Ising network of six spins with a uniform cavity mode

With Pauli matrices X, Y, Z, and no cut-off on the quanta, whose energy is the unit,
H = h + a†a + gV(a + a†), g = 0.4,
h = 0.25(X₁ + X₂ + X₃ + X₄ + X₅ + X₆) + 0.25(Z₁Z₂ + Z₁Z₆ + Z₂Z₃ + Z₂Z₄ + Z₂Z₅ + Z₃Z₄ + Z₃Z₅ + Z₃Z₆ + Z₄Z₅ + Z₄Z₆ + Z₅Z₆),
V = Z₁ + Z₂ + Z₃ + Z₄ + Z₅ + Z₆.
Enclose the lowest energy E.

Bounds are rounded outwards (lower ones down, upper ones up). Gaps come from the printed numbers.

h has the lowest level −1.994. With |A|² = A†A, dropping |a + gV|² leaves h − 0.16V² ≥ −3.310, where
V² = 6 + 2(Z₁Z₂ + Z₁Z₃ + Z₁Z₄ + Z₁Z₅ + Z₁Z₆ + Z₂Z₃ + Z₂Z₄ + Z₂Z₅ + Z₂Z₆ + Z₃Z₄ + Z₃Z₅ + Z₃Z₆ + Z₄Z₅ + Z₄Z₆ + Z₅Z₆).
The bound ignores the commutators
C = [h, V] = −0.5i(Y₁ + Y₂ + Y₃ + Y₄ + Y₅ + Y₆),
D = [V, C] = −X₁ − X₂ − X₃ − X₄ − X₅ − X₆,
C†C = 1.5 + 0.5(Y₁Y₂ + Y₁Y₃ + Y₁Y₄ + Y₁Y₅ + Y₁Y₆ + Y₂Y₃ + Y₂Y₄ + Y₂Y₅ + Y₂Y₆ + Y₃Y₄ + Y₃Y₅ + Y₃Y₆ + Y₄Y₅ + Y₄Y₆ + Y₅Y₆).

Eigenstates have ⟨[H, Va]⟩ = ⟨(C − V)a − gV²⟩ = 0. Adding cg times this and its adjoint turns the square into |a + g(1 − c)V − gcC|², and leaves h − g²[(1 + c²)V² − c(1 − c)D + c²C†C]. Its lowest level, a lower bound on E for any c, is at least −3.306 at c = 0.01, −3.304 at 0.02, −3.303 at 0.03, −3.304 at 0.05 and −3.327 at 0.1 (near the best of eleven values tried, 20 ms in all). For c = 0.03 the operator is
h − 0.160144V² + 0.004656D − 0.000144C†C = −0.96108 + 0.245344(X₁ + X₂ + X₃ + X₄ + X₅ + X₆) − 0.000072(Y₁Y₂ + Y₁Y₃ + Y₁Y₄ + Y₁Y₅ + Y₁Y₆ + Y₂Y₃ + Y₂Y₄ + Y₂Y₅ + Y₂Y₆ + Y₃Y₄ + Y₃Y₅ + Y₃Y₆ + Y₄Y₅ + Y₄Y₆ + Y₅Y₆) − 0.070288(Z₁Z₂ + Z₁Z₆ + Z₂Z₃ + Z₂Z₄ + Z₂Z₅ + Z₃Z₄ + Z₃Z₅ + Z₃Z₆ + Z₄Z₅ + Z₄Z₆ + Z₅Z₆) − 0.320288(Z₁Z₃ + Z₁Z₄ + Z₁Z₅ + Z₂Z₆).

The adiabatic bound works with the coordinate q = (a + a†)/2 instead. The zero-point energy of an oscillator of frequency κ gives a†a ≥ (1 − κ²)q² − (1 − κ)/2, and what is left can be minimized at each q. The lowest level of h + 0.8qV is concave in q, so it lies above its chords, and its slope is at most 4.8 in size. At q = 0, ±0.4, …, ±2.8 it is at least −1.995, −2.304, −2.916, −3.905, −5.382, −7.119, −8.957, −10.832. With κ = 0.05 the worst piece is 2.071 − 4.595q + 0.9975q² − 0.475, at q ≈ 2.303, so E ≥ −3.696. A finer and wider grid gives −3.691 at κ = 0.05, and a coherent state at q = 2.3 gives E ≤ −3.202.

Ritz gives −2.201 with 1 quantum, −2.310 with 2, −2.507 with 4, −3.049 with 8 and −3.23124 with 16. From below, E ≥ x if every 64×64 pivot Fₙ = h + n − x − (n + 1)g²VFₙ₊₁⁻¹V is positive, where a completed square shows Fₙ ≥ n/2 for large n. With that and Ritz at 34 quanta, E is in [−3.2316942, −3.2316941] (0.2 s). Relative to the shift from h's level (≈ 1.24) the gaps are 6.3% (square), 5.8% (commutator) and 37% (adiabatic).

uncertified means | h | V² | D | C†C
lowest level at c = 0 | 1.60 | 30.71 | 2.51 | 1.10
at c = 0.03 | 1.65 | 30.97 | 2.45 | 1.12
Ritz state, with ⟨a†a⟩ ≈ 5.2 | 2.01 | 32.97 | 1.78 | 1.56

As g varies, with the lower bounds on the left:
g | square | commutator (c) | adiabatic (κ) | E | coherent state
0.1 | −2.017 | −2.012 (0.25) | −2.040 (0.92) | [−2.007, −2.006] | −1.994
0.2 | −2.093 | −2.072 (0.25) | −2.156 (0.75) | [−2.049, −2.048] | −1.994
0.3 | −2.263 | −2.216 (0.2) | −2.353 (0.5) | [−2.148, −2.147] | −2.028
0.4 | −3.310 | −3.303 (0.03) | −3.691 (0.05) | [−3.232, −3.231] | −3.202
0.6 | −10.281 | −10.280 (0.01) | −10.766 (0) | [−10.267, −10.266] | −10.257
0.8 | −20.325 | −20.325 (0) | −20.818 (0) | [−20.319, −20.318] | −20.315